Temple's bound for H₆⁵⁺ as a triangle with spokes

Nuclei 1–3 (charge 1) are at height z = 0, 2.4 from the z axis, at azimuths 0°, 120° and 240°; nuclei 4–6 (charge 1) are at height z = 0, 4.8 from the z axis, at azimuths 0°, 120° and 240°. They are held fixed. An electron in ℝ³, at distances r₁, …, r₆ from them, has H = −½Δ − 1/r₁ − … − 1/r₆ in atomic units. We enclose its ground energy E from a trial function's mean ⟨H⟩ and variance σ².

Bounds are rounded outwards (lower ones down, upper ones up), and gaps come from the printed numbers. Each basis's ⟨H⟩ and Eckart's numerator are rounded up, and ρ and Eckart's denominator down.

The point group D₃h makes the sites within {1–3} and {4–6} equivalent. The distances, which the sums use unrounded, are
site | to 1 | to 2 | to 3 | to 4 | to 5 | to 6 | others' charge/distance, summed | ⟨H⟩ in its 1s orbital
1 | 0 | 4.16 | 4.16 | 2.4 | 6.35 | 6.35 | 1.21 | −1.70
4 | 2.4 | 6.35 | 6.35 | 0 | 8.31 | 8.31 | 0.972 | −1.46

The ground state has no node, so the group leaves it unchanged, and all trial functions below are invariant too. If ρ is at most the next level of that symmetry, then ⟨(H−E)(H−ρ)⟩ ≥ 0, so E ≥ ⟨H⟩ − σ²/(ρ − ⟨H⟩) once ⟨H⟩ < ρ. Birman–Schwinger with N Sturmian shells on each of the 6 sites and a bounded tail certifies these floors under the first three such levels:
N | lowest | second | third | time
2 | −3.59 | −3.54 | −2.48 | 40 ms
4 | −2.20 | −2.04 | −1.44 | 30 ms
6 | −1.88 | −1.64 | −1.22 | 40 ms
8 | −1.81 | −1.50 | −1.11 | 90 ms
12 | −1.79 | −1.44 | −1.05 | 0.5 s
19 | −1.779 | −1.422 | −1.035 | 11 s
So take ρ = −1.43.

As a first trial function u, add up
e^(−0.08rᵢ²) + 10e^(−0.4rᵢ²) + 8e^(−2.5rᵢ²) for i = 1–3;
3e^(−0.4rᵢ²) + 3e^(−2.5rᵢ²) for i = 4–6.
With T = −½Δ and V = T − H, normalized u has ⟨T⟩ = 0.435, ⟨V⟩ = 2.195, ‖Tu‖² = 0.797, 2⟨Tu,Vu⟩ = 3.149 and ⟨V²⟩ = 5.706. So ⟨H⟩ is in [−1.760, −1.759] and σ² = ‖Hu‖² − ⟨H⟩² ≈ 0.797 − 3.149 + 5.706 − 3.097, from unrounded integrals, is at most 0.258, which gives E ≥ −1.760 − 0.258/0.329 ≥ −2.55.

Now give each site Gaussians with exponents 0.02×2.5ʲ, j = 0–31 for s, 1–10 for p, 1–6 for d and 2–4 for f, and keep their combinations of that symmetry; the interval integrals take 7.8 s. Temple uses the Ritz vector, and Lehmann's bound is Temple's maximized over the basis, which grows in j or in angular momentum, whichever gives the smaller σ². The split is the percentage of σ² within 0.12 of a site, from 0.12 to 1.2, and beyond 1.2 (uncertified).
basis | size | ⟨H⟩ | σ² ≤ | split | Temple | Lehmann | its gap/(−E)
s, j≤3 | 8 | −1.717 | 0.269 | 35/54/11 | −2.66 | −2.45 | 41%
s, j≤6 | 14 | −1.769 | 0.205 | 83/15/2 | −2.38 | −2.20 | 24%
s, j≤10 | 22 | −1.771 | 0.0479 | 83/7/10 | −1.92 | −1.90 | 7.3%
s, j≤15 | 32 | −1.7712 | 0.0118 | 36/25/39 | −1.806 | −1.805 | 1.9%
sp, j≤15 | 52 | −1.7751 | 0.00636 | 66/14/20 | −1.794 | −1.792 | 0.95%
sp, j≤20 | 62 | −1.77511 | 0.00263 | 17/34/49 | −1.7828 | −1.7814 | 0.35%
spd, j≤20 | 86 | −1.77578 | 0.000484 | 88/4/8 | −1.7772 | −1.7772 | 0.080%
spd, j≤25 | 96 | −1.775782 | 0.000103 | 44/20/36 | −1.77608 | −1.77605 | 0.015%
spdf, j≤25 | 108 | −1.775791 | 6.07×10⁻⁵ | 73/12/15 | −1.77597 | −1.77596 | 0.0095%
spdf, j≤31 | 120 | −1.7757916 | 2.04×10⁻⁵ | 18/36/46 | −1.775851 | −1.775840 | 0.0027%
In the last row Temple's bound is 2.04×10⁻⁵/0.346 ≈ 5.9×10⁻⁵ under ⟨H⟩, and beats the Sturmian floor −1.779.

Raising the top exponent from 1.8×10⁶ to 1.8×10⁸ divides σ² by 4.7 and lifts Temple's bound by 0.0011, while the unrounded ⟨H⟩ moves by less than 10⁻⁹. A missing cusp costs variance in proportion to (charge × ψ)² at the site. The best ψ has |ψ| = 0.31 at {1–3} and |ψ| = 0.11 at {4–6}, which, counting every site, predicts shares of 89% and 11%; within 0.12 of the sites, the row spd, j≤20 has 88% and 12%.

Leaving out some of the 120 functions moves the two unrounded bounds as follows:
left out | ⟨H⟩ rises by | Lehmann falls by
j>10 | 7.8×10⁻⁶ | 0.097
exponents up to 0.05 | 1.2×10⁻⁶ | 4.4×10⁻⁶
p | 0.00020 | 0.0025
d | 0.00033 | 0.0027
f | 9.1×10⁻⁶ | 9.2×10⁻⁵
those on {1–3} | 0.083 | 0.36
those on {4–6} | 0.0066 | 0.0038

The second level's floor from N = 4, −2.04, is under E itself and can't serve as ρ. With ρ = −1.64 from N = 6, Temple's last gap would be 0.00015 in place of 5.9×10⁻⁵. Ignoring symmetry, ρ couldn't exceed the first excited level, about −1.7005 (uncertified), which would widen the gap at least 4.5-fold. Lehmann's method with two levels under ρ = −1.04 gives E ≥ −1.775814. Its floor for the second level of this symmetry, with the second Ritz value, puts that level in [−1.417270, −1.417233], which is [0.358521, 0.358581] above E. By Eckart's inequality, at most (⟨H⟩ − E)/(ρ − E) ≤ 2.3×10⁻⁵/0.345 ≤ 6.7×10⁻⁵ of the last Ritz vector's squared norm lies outside the true state. Altogether −1.775814 ≤ E ≤ −1.7757916.